A ring of 26 squares around 1/10 of a flux quantum

· · · · A B · · ·
· C D E F G · · ·
· H I J ○ K L M ·
· N ○ ○ ○ ○ O P Q
R S T U V W X Y ·
Z · · · · · · · ·

A flux f = 1/10 threads the hole ○, and the lettered unit squares are field-free, with Neumann walls. Bound the lowest eigenvalue λ₁ of the continuum magnetic Laplacian.

Bounds, including those on the difference between two levels, are rounded outwards (lower ones down, upper ones up). Gaps and that difference come from the printed bounds.

For an upper bound, let ψ have constant modulus, and let its phase change only across the strips from the hole to the outside: N, T, U, V and W of length 1; AF, DI and EJ of length 2; BGK, HIJ, KLM and OPQ of length 3. They cross at right angles in I, J and K, and add like resistors, to Σ1/length = 47/6, so λ₁ ≤ (π/5)²/(26×47/6) ≤ 0.00194.

From below, split ψ into its means on the squares and a remainder, which costs at least π². That gives 1/λ₁ ≤ 1/a + 1/π², where a is the lowest level of the squares' graph Laplacian, with the phase π/5 on ST. Less 0.00112, that matrix has these Gaussian pivots:

square | neighbours | diagonal | pivot
A | B F | 1.99888 | 1.999
B | A G | 1.99888 | 1.499
C | D H | 1.99888 | 1.999
D | C E I | 2.99888 | 2.499
E | D F J | 2.99888 | 2.599
F | A E G | 2.99888 | 1.947
G | B F K | 2.99888 | 1.418
H | C I N | 2.99888 | 2.378
I | D H J | 2.99888 | 1.869
J | E I | 1.99888 | 0.639
K | G L | 1.99888 | 1.190
L | K M O | 2.99888 | 2.158
M | L P | 1.99888 | 1.536
N | H S | 1.99888 | 1.141
O | L P X | 2.99888 | 2.387
P | M O Q Y | 3.99888 | 2.631
Q | P | 0.99888 | 0.619
R | S Z | 1.99888 | 1.999
S | N R T | 2.99888 | 1.614
T | S U | 1.99888 | 1.379
U | T V | 1.99888 | 1.274
V | U W | 1.99888 | 1.214
W | V X | 1.99888 | 1.175
X | O W Y | 2.99888 | 1.513
Y | P X | 1.99888 | 0.174
Z | R | 0.99888 | 0.00012

All 26 are positive, so a > 0.00112 and λ₁ ≥ 0.00111. On Crouzeix–Raviart triangles of diameter h:

h | edges | Liu's bound | linear Ritz | gap/Ritz | time
1 | 177 | 0.00123 | 0.00151 | 19% | 40 ms
1/2 | 666 | 0.00130 | 0.00142 | 8.5% | 80 ms
1/4 | 2580 | 0.001335 | 0.001379 | 3.2% | 0.1 s
1/8 | 10152 | 0.001347 | 0.001365 | 1.3% | 0.5 s

Given Liu's bound on a higher level, Lehmann–Goerisch with quartic elements encloses two.

f | graph bound | given | λ₁ | λ₂ | strips' bound
1/16 | 0.000438 | λ₃ ≥ 0.157 | 0.0005303 to 0.0005304 | 0.1018 to 0.1019 | 3π²/39104 ≤ 0.000758
1/10 | 0.00111 | λ₃ ≥ 0.162 | 0.001356 to 0.001357 | 0.09744 to 0.09746 | 3π²/15275 ≤ 0.00194
1/8 | 0.00174 | λ₃ ≥ 0.166 | 0.002116 to 0.002117 | 0.09389 to 0.09391 | 3π²/9776 ≤ 0.00303
1/4 | 0.00696 | λ₃ ≥ 0.187 | 0.008377 to 0.008378 | 0.07349 to 0.07350 | 3π²/2444 ≤ 0.0122
3/8 | 0.0153 | λ₃ ≥ 0.205 | 0.01833 to 0.01834 | 0.05367 to 0.05368 | 27π²/9776 ≤ 0.0273
7/16 | 0.0204 | λ₃ ≥ 0.211 | 0.02398 to 0.02399 | 0.04544 to 0.04545 | 147π²/39104 ≤ 0.0372
1/2 | 0.0240 | λ₃ ≥ 0.213 | 0.02731 to 0.02732 | 0.04125 to 0.04126 | 3π²/611 ≤ 0.0485

At f = 1/2 they avoid crossing by 0.0139 to 0.0140, and the lower quartic state has these probabilities, in percent and uncertified:

   ·    ·    ·    ·  6.3  6.4    ·    ·    ·
   ·  4.7  5.1  5.6  6.0  6.1    ·    ·    ·
   ·  4.0  4.7  5.4    ○  5.6  5.0  4.8    ·
   ·  2.5    ○    ○    ○    ○  4.2  4.4  4.6
 1.7  1.4  0.5 <0.1  0.4  1.7  3.2  4.0    ·
 1.7    ·    ·    ·    ·    ·    ·    ·    ·